Certified bond orders and spin correlations of a ring of 7 sites in the Hubbard model

The seven sites have one orbital each, and the seven bonds are 1–2–…–7 and 1–7. The Hamiltonian is H = −t Σ hᵢⱼ + U Σ nᵢ↑nᵢ↓, where hᵢⱼ = Σσ (c†ᵢσ cⱼσ + h.c.) hops along a bond. Here t = 1 and U = 3, so energies are in units of t.

Consider the lowest state of this finite lattice model with six electrons and total spin S = Sᶻ = 0, or the equal mixture if there are several. We bound its expectation values of four local operators X, such as h₁₂, n₁↑n₁↓ and S₁·S₂. A bond's order is ⟨hᵢⱼ⟩/2.

Bounds are rounded outwards (lower ones down, upper ones up). Ratios and percentages come from the printed numbers.

The one-electron levels are −2, −1.247 (twice), 0.445 (twice) and 1.802 (twice), so six free electrons close a shell below a gap of 1.692. A Lanczos vector of spin 0 over 1225 determinants shows that the lowest singlet has ⟨H⟩ ≤ −6.0539, against −5.1313 for the best determinant found, a correlation energy of 0.9226. So that singlet's ⟨X⟩ lies between the least and greatest values over all moments that obey its ceiling on ⟨H⟩, make ⟨A†B⟩ a positive semidefinite matrix, and have ⟨A†Z⟩ = 0 for Z = Σnᵢ − 6 and the total Sᶻ and S⁺. They are also invariant under spin rotations and the 14 permutations of the sites that preserve H. A and B run over 1, cᵢσ, nᵢ, nᵢ↑nᵢ↓, cᵢ↑cᵢ↓ and the spins Sᵢ and the families below, together with adjoints, spin-rotated images and i ↔ j.

level | added | moments | ⟨H⟩ ≥ | room under the ceiling | room/correlation energy | seconds for all X
1 | nᵢ↓cᵢ↑ on the 7 sites | 26 | −6.4769 | 0.4230 | 46% | 0.3
2 | Sᶻᵢcⱼ↑ + S⁻ᵢcⱼ↓ on the 7 bonds; Sᶻᵢcₖ↑ + S⁻ᵢcₖ↓ on the 7 pairs i, k two bonds apart | 73 | −6.1759 | 0.1220 | 13% | 0.7
3 | c†c and cc on all 21 pairs (the D, Q and G conditions); nᵢcⱼ↑ on the 7 bonds; c†ⱼ↓cᵢ↑cᵢ↓ on the 7 bonds; the spin-½ parts of c†cc, one factor per site, on the 7 connected triples | 327 | −6.0761 | 0.0222 | 2.4% | 8.9
4 | stationarity conditions, ⟨[H, A†B]⟩ = 0, true of any eigenstate, for A and B of the form cᵢ↑ or nᵢ↓cᵢ↑ | 327 | −6.0752 | 0.0213 | 2.3% | 8.1

Each end of each interval on ⟨X⟩ has its own verified certificate.

X | free electrons | level 1 | level 2 | level 3 | level 4 | symmetry-averaged trial state
h₁₂ | 1.284 | [0.94, 1.26] | [1.056, 1.228] | [1.1193, 1.1935] | [1.1446, 1.1733] | 1.1637
n₁↑n₁↓ | 0.184 | [0.028, 0.130] | [0.064, 0.121] | [0.0848, 0.1096] | [0.0932, 0.1029] | 0.0996
S₁·S₂ | −0.155 | [−0.55, 0.38] | [−0.289, −0.188] | [−0.2545, −0.2222] | [−0.2474, −0.2265] | −0.2352
S₁·S₃ | −0.009 | [−0.55, 0.38] | [−0.060, 0.062] | [−0.003, 0.035] | [−0.002, 0.033] | 0.018

Level 1 proves that the interaction lowers ⟨n₁↑n₁↓⟩. Level 2 proves that the interaction lowers ⟨S₁·S₂⟩. No level proves that the spins on sites 1 and 3 are ferromagnetically correlated, as in the trial state. Stationarity narrows the intervals by 8% for S₁·S₃ up to 61% for h₁₂.

A worse trial state raises the ceiling. At level 3 the interval for h₁₂ then grows like this:

ceiling raised by | room | interval | width/√room
0 | 0.0222 | [1.1193, 1.1935] | 0.50
0.02 | 0.0422 | [1.1030, 1.2053] | 0.50
0.07 | 0.0922 | [1.0731, 1.2239] | 0.50
0.3 | 0.3222 | [0.9832, 1.2618] | 0.49

From the first row to the third, the width goes as the room to the power 0.50, near the ½ expected if the least energy at fixed ⟨X⟩ is quadratic in ⟨X⟩.